Bounds on the spin states of a square-planar d⁵ complex

The cluster has seven orbitals and nine electrons, with model parameters in eV:
- ion A: orbitals xz, yz, xy, z² and x²−y² at ε = −31.6, with x²−y² raised by 2; U = 8, J = 0.8
- ligand L: orbitals z² and x²−y² at ε = 0; no interaction
Each atom has Σ εᵢnᵢ + U Σ nᵢ↑nᵢ↓, plus Kanamori's (U − 5J/2)nᵢnⱼ − 2J Sᵢ·Sⱼ + J(c†ᵢ↑c†ᵢ↓cⱼ↓cⱼ↑ + h.c.) for each pair of its orbitals. The hopping −t Σσ (c†ᵢσ cⱼσ + h.c.) has t = 0.6 for A(z²)–L(z²); t = 1.02 for A(x²−y²)–L(x²−y²). Ligand orbitals are named after the d orbitals whose symmetry they share.

E(S) is this finite model's lowest energy with total spin S, measured from −100 eV, the rounded minimum without hopping. Which spin is lowest, and how much of the Hilbert space does a proof need?

Bounds are rounded outwards (lower ones down, upper ones up, after a tiny safety margin that can shift even round values). Unless stated otherwise, differences and percentages come from the printed numbers, and those marked ≤ are rounded up.

Write n(s) for an atom with n electrons and spin s. The atomic multiplets used below are
- A: 5(5/2) at −100; 5(3/2) at −97.354; 5(1/2) at −94.954 and −92.961; 6(2) at −98 and −96; 6(1) at −96.253 and −94.8; 6(0) at −94.653 and −93.2; 7(3/2) at −90.4 and −88.4; 7(1/2) at −89.524 and −88
- L: 0 for any filling

Sort the states of spin S into classes by the multiplet on each atom. If a state's parts have lengths xₖ, then ⟨H⟩ ≥ Σ fₖxₖ² − 2Σ τₖₗxₖxₗ, where fₖ is class k's atomic energy and τₖₗ, for l < k, is the norm of the hopping between two classes. So this comparison matrix's lowest eigenvalue bounds E(S) from below. H also conserves the parity of the electron count in each of {A(z²), L(z²)}, {A(x²−y²), L(x²−y²)}, A(xz), A(yz) and A(xy), so each parity sector can have its own matrix, and E(S) is at least the least of their bounds. Numerically a lowest state lies in (even, even, even, even, odd) for S = 1/2, (odd, even, even, odd, odd) for S = 3/2 and (odd, odd, odd, odd, odd) for S = 5/2. There the matrix has 25 classes for S = 1/2, 12 classes for S = 3/2 and four classes for S = 5/2, of which the table lists the main ones.

class | A L | f | τ to earlier rows, S = 1/2 | τ to earlier rows, S = 3/2 | τ to earlier rows, S = 5/2 | x² at the bound, S = 5/2 | true weight
1 | 5(5/2) 4(0) | 0 | no such state | no such state | – | 0.887 | 0.887
2 | 6(2) 3(1/2) | 2 | no such state | – | 0.600 to 1 | 0.062 | 0.062
3 | 5(3/2) 4(0) | 2.646 | no such state | 1.12 to 2 | no such state | – | –
4 | 6(1) 3(1/2) | 3.747 | – | 0.592 to 3 | no such state | – | –
5 | 6(2) 3(1/2) | 4 | no such state | no such state | 1.02 to 1 | 0.050 | 0.050
6 | 5(1/2) 4(0) | 5.046 | 0.592 to 4 | no such state | no such state | – | –
7 | 6(1) 3(1/2) | 5.2 | 1.23 to 6 | 0.867 to 3 | no such state | – | –
8 | 6(0) 3(1/2) | 5.347 | 0.342 to 6 | no such state | no such state | – | –
9 | 6(0) 3(1/2) | 6.8 | 0.708 to 6 | no such state | no such state | – | –
10 | 5(1/2) 4(0) | 7.039 | 0.434 to 4, 0.251 to 8 | no such state | no such state | – | –
11 | 7(3/2) 2(1) | 9.6 | 1.15 to 4, 0.566 to 7 | 0.367 to 2, 0.909 to 4, 0.474 to 7 | no such state | – | –
12 | 7(1/2) 2(0) | 10.476 | 0.728 to 4, 0.420 to 8 | no such state | no such state | – | –
13 | 7(3/2) 2(0) | 11.6 | no such state | 1.14 to 2, 0.0927 to 4, 0.883 to 7 | no such state | – | –
14 | 7(1/2) 2(0) | 12 | 0.704 to 4, 0.346 to 7, 0.704 to 8, 0.346 to 9 | no such state | no such state | – | –
the rest | … | … | … | … | … | 0.001 | 0.001

With their entries unrounded, the whole matrices' lowest eigenvalues are at least 2.8619, 0.8706 and −0.4000. Next, keep all states below a cut in f. Alone they give an upper bound. Keeping their coupling to the rest, whose own block is replaced by floors from its comparison matrix, gives a lower bound. For S = 5/2 the cuts keep 1, 9, 11, 17 and 21 of 21 states. The last row is a verified diagonalization, and the others took 1.1 s in all.

method | E(1/2) | E(3/2) | E(5/2)
classes by charge alone | ≥ 2.202 | ≥ 0.508 | ≥ −0.575
classes by multiplet | ≥ 2.529 | ≥ 0.588 | ≥ −0.403
classes by multiplet and parity | ≥ 2.861 | ≥ 0.870 | ≥ −0.400
cut at 1 eV | ≥ 2.861 | ≥ 0.870 | [−0.400, 0.001]
cut at 3 eV | ≥ 2.861 | [0.870, 1.158] | [−0.400, −0.166]
cut at 6 eV | [2.861, 3.334] | [0.870, 1.036] | [−0.400, −0.387]
cut at 10 eV | [2.897, 3.072] | [0.889, 0.985] | [−0.400, −0.387]
cut at 16 eV | [2.922, 2.935] | [0.889, 0.891] | [−0.400, −0.399]
all states | [2.9262, 2.9263] | [0.8897, 0.8898] | [−0.4000, −0.3999]

For S = 5/2 the multiplet bound in the sector shown is tight to 10⁻⁶ eV before rounding. The ground state is a sextet, and the quartet is 1289.6 to 1289.8 meV higher. Given its upper bound, the rows down to classes by charge alone already exclude the other spins shown.

With every hopping scaled, the bound by multiplet and parity and a numerical eigenvector give these brackets.

factor | E(1/2) | E(3/2) | E(5/2) | width/|E(5/2)|
0.25 | [3.70087, 3.70128] | [1.88109, 1.88131] | [−0.02732, −0.02731] | ≤0.04%
0.5 | [3.5495, 3.5559] | [1.6094, 1.6118] | [−0.10709, −0.10708] | ≤0.01%
1.5 | [1.811, 1.986] | [−0.020, 0.039] | [−0.82432, −0.82431] | ≤0.01%
2 | [0.575, 0.901] | [−1.016, −0.896] | [−1.33609, −1.33608] | ≤0.01%